Barta's bound for the XXZ model on a triangulated polyhedron with 16 vertices

For 16 spins 1/2, H = Σ (−SᵢˣSⱼˣ − SᵢʸSⱼʸ + SᵢᶻSⱼᶻ) over 42 bonds: the path 1–2–…–16, 1–3, 1–5, 1–6, 2–4, 2–5, 3–6, 3–14, 3–15, 4–8, 4–14, 5–7, 5–8, 6–15, 7–9, 7–11, 7–15, 8–13, 8–14, 9–11, 9–13, 10–12, 10–13, 11–15, 11–16, 12–16, 13–16, 14–16. Bound the lowest energy E with total Sᶻ = 0, and the step from E to the lowest energy with Sᶻ = 1.

Bounds are rounded outwards (lower ones down, upper ones up) unless marked “about”. Errors and the step's range come from the printed bounds.

Every exchange element is −1/2, though the graph has odd loops, so E ≥ min Hψ/ψ for any ψ > 0 on the 12,870 configurations with 8 spins down. If a counts antiparallel bonds, ψ = 1 has Hψ/ψ = 10.5 − a. As a is at most 28 and averages 42×2×8×8/(16×15) = 112/5, −17.5 ≤ E ≤ −11.900.

Take ψ = tᵃ with t = 1.18. Exchanging an antiparallel bond's spins adds −½t^(the change in a) to the diagonal energy. The worst configuration at each a:
a | configurations | down spins of the worst | Hψ/ψ
28 | 102 | {1,2,7,8,10,12,14,15} | −3.5 − ½(12t⁻¹ + 16t⁻²) ≥ −14.331
27 | 512 | {3,4,5,6,9,11,12,13} | −3 − ½(3t + 4 + 8t⁻¹ + 9t⁻² + t⁻³ + 2t⁻⁴) ≥ −14.212
26 | 1044 | {1,3,4,7,9,11,12,14} | −2.5 − ½(4t + 8 + 8t⁻¹ + 6t⁻²) ≥ −14.405
25 | 1384 | {1,3,4,6,9,11,12,13} | −2 − ½(3t² + 6t + 6 + 5t⁻¹ + t⁻² + 2t⁻³ + 2t⁻⁴) ≥ −14.231
24 | 1814 | {1,3,4,7,8,9,11,12} | −1.5 − ½(2t³ + 4t² + 4t + 6 + 4t⁻¹ + 4t⁻²) ≥ −14.420
23 | 1976 | {3,5,6,8,10,12,13,14} | −1 − ½(2t⁴ + 2t³ + 2t² + 6t + 4 + 3t⁻¹ + 2t⁻² + 2t⁻³) ≥ −14.113
22 | 1532 | {2,3,6,8,9,10,13,14} | −0.5 − ½(2t⁵ + 2t⁴ + 2t³ + 5t² + 2 + 6t⁻¹ + t⁻² + 2t⁻³) ≥ −14.361
21 | 1368 | {1,3,4,6,9,10,13,14} | −½(2t⁴ + 5t³ + 5t² + 3t + 3 + 3t⁻¹) ≥ −14.069
20 | 1222 | {1,3,6,8,9,10,13,14} | 0.5 − ½(2t⁵ + 2t⁴ + 2t³ + 8t² + 6t) ≥ −14.480
19 | 752 | {2,4,5,7,8,10,11,12} | 1 − ½(3t⁵ + 5t⁴ + 3t³ + 4t² + 4t⁻¹) ≥ −14.223
18 | 564 | {2,4,5,7,8,9,11,12} | 1.5 − ½(2t⁶ + 4t⁵ + 4t⁴ + 2t³ + t² + 2t + 2 + t⁻²) ≥ −14.531
17 | 280 | {1,2,5,7…11} | 2 − ½(2t⁶ + 2t⁵ + 3t⁴ + 3t³ + 4t² + 3t) ≥ −12.915
16 | 176 | {2,4,5,7…11} | 2.5 − ½(2t⁶ + 6t⁵ + 4t⁴ + 4t²) ≥ −13.726
15 | 40 | {1…6,9,10} | 3 − ½(2t⁶ + 2t⁵ + 2t⁴ + 2t³ + 3t² + 2t + 2t⁻¹) ≥ −9.686
14 | 68 | {1…6,10,12} | 3.5 − ½(4t⁶ + 4t⁵ + 2t³ + 4t²) ≥ −10.903
13 | 24 | {1,2,4…9} | 4 − ½(4t⁶ + 2t⁵ + 3t³ + 2t² + 2t) ≥ −8.724
12 | 4 | {1…7,14} | 4.5 − ½(4t⁴ + 4t³ + 4t⁻²) ≥ −4.100
10 | 8 | {1…8} | 5.5 − ½(2t⁶ + 2t⁵ + 2t⁴ + 2t³ + 2t²) ≥ −4.462
So E ≥ −14.531. Raising t worsens the row a = 18, and lowering it a = 26. Numerically, those values of a hold 0.30% and 22% of the true state's weight.

For comparison, H is half the sum of the stars of 4, 5 and 6 bonds around every site, with the minima −(4 + 2)/4, −(5 + 2)/4 and −(6 + 2)/4, so E ≥ ½(−4×1.5 − 4×1.75 − 8×2) = −14.5.

The eigenvector certifies −13.40212 ≤ E ≤ −13.40211. Barta's and Rayleigh's bounds, each optimized, with parameters counted after symmetry and errors relative to that upper end:
  tᵃ (1 parameter): −14.415 (7.6%) and −13.288 (0.85%)
  a factor per bond (7 parameters): −14.185 (5.8%) and −13.319 (0.62%)
  + pairs at distance 2 (17 parameters, 0.3 s): −13.865 (3.5%) and −13.3977 (0.033%)
  + all pairs (19 parameters, 0.1 s): −13.853 (3.4%) and −13.3979 (0.031%)
Rayleigh's best t is about 1.233, and at its unrounded value Barta's bound is about −17.5.

With 7 spins down, such functions give [−13.468, −13.024]. So by them alone the step lies between −13.468 + 13.3979 = −0.0701 and −13.024 + 13.853 = 0.829, which doesn't even show its sign. That sector's eigenvector certifies [−13.02820, −13.02819], and the two eigenvectors narrow the difference to [0.37391, 0.37393].